Order of two Bloch levels at Γ in a face-centred cubic lattice with space group F4̄3m

A particle in the infinite continuum has H = −∇² + V, with

V = 0.6 C₁ − 0.6 C₂ − 0.4 C₃
C₁ = cos x cos y cos z
C₂ = sin x sin y sin z
C₃ = cos 2x cos 2y cos 2z

Lengths are in units of a/2π and energies of (2πħ/a)²/2m, for a cube of side a. Reciprocal vectors G = (h, j, l) have integer entries that are all even or all odd, and |G|² = h² + j² + l².

At Bloch vector k = (0, 0, 0), sector A is even under (x, y, z) → (z, y, x) and (y, −x, −z). Sector B is odd under (−y, −x, z) and (−y, x, −z). Bound their lowest levels, E_A and E_B, and Δ = E_B − E_A.

Bounds and percentage ranges are rounded outwards (lower limits down, upper ones up), and each term in a sum's upper bound is rounded up. Percentages and bounds on Δ come from the printed numbers.

Term by term V ≥ −(0.6×1 + 0.6×1 + 0.4×1) = −1.6, and subdividing the cell proves V ≥ v = −1.01.

Sector A has symmetrized waves of kinetic energy 0, 3, 3, …, of which four are needed.

function | kinetic energy t | mean square
f₁ = 1 | 0 | 1
f₂ = cos x cos y cos z | 3 | 1/8
f₃ = sin x sin y sin z | 3 | 1/8
f₄ = cos 2x cos 2y cos 2z | 12 | 1/8

C₁f₁ = f₂
C₂f₁ = f₃
C₃f₁ = f₄
Vf₁ = 0.6 f₂ − 0.6 f₃ − 0.4 f₄

So f₁ has energy θ = 0, and squared couplings (after normalization) w₂ = 0.6²/8 = 0.045, w₃ = 0.6²/8 = 0.045 and w₄ = 0.4²/8 = 0.02. W = V − v is nonnegative with mean 1.01 in f₁, so Cauchy–Schwarz gives W ≥ |Wf₁⟩⟨Wf₁|/⟨f₁, Wf₁⟩ (Aronszajn). This rank-one term lifts the lowest level of −∇² + v from −1.01 to at least E, for any E between that and the next level, 1.99, at which Σ w/(t + v − E) ≤ 1.01²/(E + 1.01) − 1.01. At E = −0.045 the left side is 0.09/2.035 + 0.02/11.035 ≤ 0.0443 + 0.0019 = 0.0462 and the right is at least 0.047, so E_A ≥ −0.045. V averages −0.05 in f₂, so f₁ + u f₂ has energy (0.15 u + 0.36875 u²)/(1 + 0.125 u²), and u = −0.2 gives E_A ≤ −0.015.

Sector B starts at t = 4, 8, 11, …, of which five are needed.

function | t | mean square
g₁ = cos 2x − cos 2y | 4 | 1
g₂ = cos 2x cos 2z − cos 2y cos 2z | 8 | 1/2
g₃ = cos 3x cos y cos z − cos x cos 3y cos z | 11 | 1/4
g₄ = sin 3x sin y sin z − sin x sin 3y sin z | 11 | 1/4
g₅ = cos 4x cos 2y cos 2z − cos 2x cos 4y cos 2z | 24 | 1/4

C₁g₁ = (1/2) g₃
C₂g₁ = (1/2) g₄
C₃g₁ = −(1/2) g₂ + (1/2) g₅
Vg₁ = 0.2 g₂ + 0.3 g₃ − 0.3 g₄ − 0.2 g₅

Here θ = 4, and w₂ = 0.2²/2 = 0.02, w₃ = 0.3²/4 = 0.0225, w₄ = 0.3²/4 = 0.0225 and w₅ = 0.2²/4 = 0.01. Now W has mean 1.01, and E = 3.985 lies between 2.99 and 6.99. The sum is 0.02/3.005 + 0.045/6.005 + 0.01/19.005 ≤ 0.0067 + 0.0075 + 0.0006 = 0.0148, against 1.01²/0.995 − 1.01 ≥ 0.0152, so E_B ≥ 3.985. V averages 0 in g₂, so g₁ + u g₂ has energy (4 + 0.2 u + 4 u²)/(1 + 0.5 u²), and u = −0.05 gives E_B ≤ 3.996.

So far 4 ≤ Δ ≤ 4.041, which already puts A lower. Now let P project on a sector's n functions of least kinetic energy, listed above or not. Ritz's upper bound ignores the rest. Schur's lower bound keeps the couplings to them, but lowers V to −1.01 among them. Aronszajn's lowers W = V + 1.01 ≥ 0 to WP(PWP)⁻¹PW, and also bounds the second level, which Temple's inequality needs.

sector | n | Ritz (upper) | Schur | Aronszajn | Temple | (upper − best lower)/splitting | time
A | 1 | 0.000 | −0.047 | −0.045 | −0.056 | 1.1% | 6 ms
A | 3 | −0.0297 | −0.0317 | −0.0317 | −0.0374 | 0.050% | 4 ms
A | 7 | −0.0298 | −0.0317 | −0.0317 | −0.0368 | 0.047% | 9 ms
A | 19 | −0.03147429 | −0.03147438 | −0.03147438 | −0.03147518 | 2.2×10⁻⁶% | 8 ms
B | 1 | 4.000 | 3.985 | 3.985 | 3.975 | 0.37% | 4 ms
B | 4 | 3.98859 | 3.98805 | 3.98805 | 3.98607 | 0.013% | 5 ms
B | 10 | 3.98859 | 3.98805 | 3.98806 | 3.98609 | 0.013% | 4 ms
B | 24 | 3.98808580 | 3.98808567 | 3.98808567 | 3.98808467 | 3.2×10⁻⁶% | 6 ms

Hence 4.01955996 ≤ Δ ≤ 4.01956018, and A is lower. Among all the levels at this k (uncertified), E_A is band 1 and E_B is shared by bands 10 and 11.

First-order perturbation theory gives Δ = 4. Second order gives 0 − 0.09/3 − 0.02/12 ≈ −0.03166667 for A, which is provably too low, by about 0.0048% of |Δ|. For B it gives 4 − 0.02/4 − 0.045/7 − 0.01/20 ≈ 3.98807143, which is provably too low, by 0.00035% to 0.00036% of |Δ|.

Against E_A ≈ −0.031474, at n = 7 the Ritz value, −0.029802, is 0.001672 too high and the Schur bound, −0.031625, is 0.000151 too low. The omitted part of the state has mean kinetic energy 12.02 and mean potential −0.03 (uncertified), where the bound assumes −1.01. Giving every omitted function the least of their kinetic energies, 12, makes the Schur bound −0.031628, which changes its error by under 5%. Using the floor −1.6 instead makes the Schur bound −0.031728, which multiplies its error by 1.7.